Be³⁺ in a cavity of radius 2.5 and in an electric field of 0.8, m = 2: a moment bootstrap for the energy, and which identities to add

An electron moves at distance r from a nucleus of charge 4 fixed at the origin. An electric field of 0.8 is parallel to z. A hard wall confines it to r ≤ 2.5. E is the lowest level with angular momentum 2 about the z axis. In atomic units
  H = −∇²/2 + V, with V = 4z/5 − 4/r.
A large variational calculation gives E ≈ −0.24891 (computed). The task is to prove a lower bound without a basis set.

The configurations are |z| ≤ r with r ≤ 2.5. The lowest state is unique and has no nodes beyond those that its symmetry forces, so it is χ times a function of r and z, where χ = (x + iy)². As ∇²χ = 0, ∇²(χf) = χΔf, where Δf = ∇²f + 2∇χ·∇f/χ. Then
  |∇r|² = 1, |∇z|² = 1, ∇r·∇z = z/r, Δr = 6/r, Δz = 0.

Let ψ be the lowest state, ⟨X⟩ the mean of X with weight |ψ|², and g = ∇ ln(ψ/χ). For any function f, ⟨f(H − E)⟩ = 0, which after integrating by parts reads
  ⟨f|g|²/2 + f(V − E) − Δf/4⟩ = 0.
For any vector field Y, integrating by parts gives
  ⟨Y·g + div Y/2⟩ = 0,
where div includes the weight |χ|², so that div(h∇v) = ∇h·∇v + hΔv. Here Y and ∇f must stay bounded near the charges, have no jumps, and grow at most like a power, so that no boundary term is left. The bootstrap keeps a few of these identities, forgets that they come from a wave function, and allows any probability distribution of the configuration and of g that satisfies them. The bound is the lowest energy of any allowed distribution. An identity that this distribution already satisfies can't improve it alone. One that it violates may not either, if other distributions tie with it. To prove a bound, add the identities with multipliers, so that f and Y become sums. Completing the square in g gives
  ⟨f(V − E) − Δf/4 + div Y/2 − |Y|²/(2f)⟩ ≤ 0, provided that f ≥ 0.
So if the function in these brackets is nowhere negative with E₀ in place of E, then (E − E₀)⟨f⟩ ≥ 0, and E ≥ E₀. “Proved” means that this was verified rigorously for all configurations by Bernstein subdivision. Proved bounds are rounded down, and the gaps and their percentages come from the bounds and E as printed. Limits are for ε → 0⁺, and a vanishing probability can still add to a mean that is large there. The distributions are rounded, so they meet even the kept identities only to within about 3% of their terms.

Each round scans a list of 28 simple identities for single additions, taking each f with its matching Y. It also looks for groups, by adding all the identities up to some degree and, if they gain, dropping the least useful in turn. It sets aside additions that gain too little, are numerically doubtful, or would bring more than 6 new identities or 17 in all. Of the rest it keeps the one with the largest estimate of ln(old gap/new gap)/(n + 1), even if another has a better bound. Here n is the number of identities added, and the gap is to the computed E. Any other additions shown are picked afterwards, and only if their bounds are worse and don't nearly tie. The tests on the distributions also come afterwards, and play no part in the choice.

Start with (1) and (2):
  (1) f = 1: ⟨|g|²⟩/2 + 4⟨z⟩/5 − 4⟨1/r⟩ − E = 0.
  (2) Y = ∇r: ⟨∇r·g⟩ + 3⟨1/r⟩ = 0.
With f = 1 and Y = 1.4∇r, E ≥ −2.9 is proved, which leaves a gap of 2.7 to the computed E.
The allowed distribution with the lowest energy is about this one (computed), which no wave function has:
  probability 1 at r = 2.5, z = −2.5 (at the wall, along −z), with g = −1.4∇r
  probability 0.044ε at r = ε, z = 0 (at the origin, at 90° to +z), with g = −1.4∇r

Round 1. Some of the candidate identities, tested on this distribution with E = −2.9:
  (3) Y = ∇z: ⟨∇z·g⟩ = 0.
    Here the left side is 1.40.
  (4) Y = z∇z: ⟨z∇z·g⟩ + 1/2 = 0.
    Here the left side is −3.50 + 0.50 ≈ −3.00.
  (5) Y = r∇z: ⟨r∇z·g⟩ + ⟨z/r⟩/2 = 0.
    Here the left side is 3.50 − 0.50 ≈ 3.00.
  (6) Y = r∇r: ⟨r∇r·g⟩ + 7/2 = 0.
    Here the left side is −3.50 + 3.50 ≈ 0.00.
Adding identities to those kept so far would give (computed):
  (3): E ≥ −1.76
  (4): E ≥ −1.99
  (5): E ≥ −1.81
  (6): no gain (meaning under about 1% of what is left to gain)
Keep (3). With f = 1 and Y = 1.9∇r + 0.96∇z, E ≥ −1.77 is proved, which leaves a gap of 1.5.

Round 2. Some of the candidate identities:
  (7) f = r³: ⟨r³|g|²⟩/2 − 6⟨r⟩ − 4⟨r²⟩ + 4⟨r³z⟩/5 − E⟨r³⟩ = 0.
  (8) Y = r³∇r: ⟨r³∇r·g⟩ + 9⟨r²⟩/2 = 0.
  (9) f = z: ⟨z|g|²⟩/2 + 4⟨z²⟩/5 − 4⟨z/r⟩ − E⟨z⟩ = 0.
  (10) Y = z∇r: ⟨z∇r·g⟩ + 7⟨z/r⟩/2 = 0.
  (11) Y = rz∇r: ⟨rz∇r·g⟩ + 4⟨z⟩ = 0.
  (12) f = r: ⟨r|g|²⟩/2 − 3⟨1/r⟩/2 − 4 + 4⟨rz⟩/5 − E⟨r⟩ = 0.
Adding identities to those kept so far would give (computed):
  (7) and (8): E ≥ −1.21
  (9) and (10): E ≥ −1.66
  (8): E ≥ −1.40
  (11): E ≥ −1.60
  (6) and (12): E ≥ −1.53
Keep (7) and (8). With f = 1 − 0.026r³ and Y = (1.36 + 0.002r³)∇r + 0.5∇z, E ≥ −1.23 is proved, which leaves a gap of 0.98.

Round 3. Some of the candidate identities:
  (13) Y = r²∇z: ⟨r²∇z·g⟩ + ⟨z⟩ = 0.
  (14) f = r²: ⟨r²|g|²⟩/2 − 7/2 − 4⟨r⟩ + 4⟨r²z⟩/5 − E⟨r²⟩ = 0.
  (15) Y = r²∇r: ⟨r²∇r·g⟩ + 4⟨r⟩ = 0.
Adding identities to those kept so far would give (computed):
  (4): E ≥ −1.19
  (13): E ≥ −1.00
  (14) and (15): E ≥ −1.05
  (9) and (10): E ≥ −1.15
Keep (13). With f = 1 − 0.059r³ and Y = (1.48 − 0.08r³)∇r + (0.706 − 0.12r²)∇z, E ≥ −1.02 is proved, which leaves a gap of 0.77.

Round 4. Adding identities to those kept so far would give (computed):
  (5): E ≥ −0.74
  (6): E ≥ −0.94
  (10): E ≥ −0.95
  (9) and (10): E ≥ −0.83
Keep (5). With f = 1 − 0.052r³ and Y = (1.42 − 0.06r³)∇r + (0.005 + r − 0.41r²)∇z, E ≥ −0.76 is proved, which leaves a gap of 0.51.

Round 5. Adding identities to those kept so far would give (computed):
  (4): no gain
  (9) and (10): E ≥ −0.70
  (9), (14) and (15): E ≥ −0.61
Keep (9), (14) and (15). Leaving one of them out would give, for example (computed):
  (9) and (14) alone: E ≥ −0.70
  (9) and (15) alone: E ≥ −0.69
With f = 1 + 0.06z + 0.95r² − 0.426r³ and Y = (1.9 + 1.5r² − 0.67r³)∇r + (−0.8 + 2.6r − 0.9r²)∇z, E ≥ −0.62 is proved, which leaves a gap of 0.37.
One more round was tried, but did not end in a better proved bound.

With 10 identities, the gap is 14% of the first one.